A sum of squares for two coupled anharmonic coordinates

(a) A particle in two dimensions has H = −∇² + V with V = 4x²y² + x²/2 + 2y² (ħ²/2m = 1). E₀ is its lowest energy. Enclose E₀ between a sum of squares and a Gaussian.
(b) As in (a), with V = 4x²y² + 2x² + 2y².

Bounds are rounded outwards (lower ones down, upper ones up). Gaps and percentages come from the rounded numbers as printed.

(a) For any real vector field W, H = ΣAᵢ†Aᵢ + U with Aᵢ = ∂ᵢ + Wᵢ and U = V + div W − |W|². So E₀ ≥ min U.

W = (2x/3, 2y/3) has div W = 4/3 and |W|² = 4x²/9 + 4y²/9, so
  U = 4x²y² + x²/18 + 14y²/9 + 4/3
and E₀ ≥ 4/3 > 1.33.

W = (7x/10, 7y/5) has div W = 21/10 and |W|² = 49x²/100 + 49y²/25, so
  U = 4x²y² + x²/100 + y²/25 + 21/10
and E₀ ≥ 21/10 = 2.1.

Upper bound. Let ψ² be Gaussian with variances (α, β) and mean 0, so that its kinetic energy is 1/(4α) + 1/(4β). Here ⟨V⟩ = 4αβ + α/2 + 2β. With α = 1/2 and β = 1/4, E₀ ≤ (1/2 + 1) + (1/2 + 1/4 + 1/2) = 11/4 = 2.75.

So 2.10 ≤ E₀ ≤ 2.75, a gap of 24% of the zero-point energy. Numerically (uncertified) E₀ ≈ 2.677. On the same scale the lower bounds 1.33 and 2.10 miss it by 50% and 22%, and the upper by 2.7%.

(b) W = (7x/5, 7y/5) has div W = 14/5 and |W|² = 49x²/25 + 49y²/25, so
  U = 4x²y² + x²/25 + y²/25 + 14/5
and E₀ ≥ 14/5 = 2.8.

Upper bound. Here ⟨V⟩ = 4αβ + 2α + 2β. With α = 1/4 and β = 1/4, E₀ ≤ (1 + 1) + (1/4 + 1/2 + 1/2) = 13/4 = 3.25.

So 2.80 ≤ E₀ ≤ 3.25, a gap of 14% of the zero-point energy. Numerically (uncertified) E₀ ≈ 3.195. On the same scale the lower bound misses it by 12%, and the upper by 1.7%.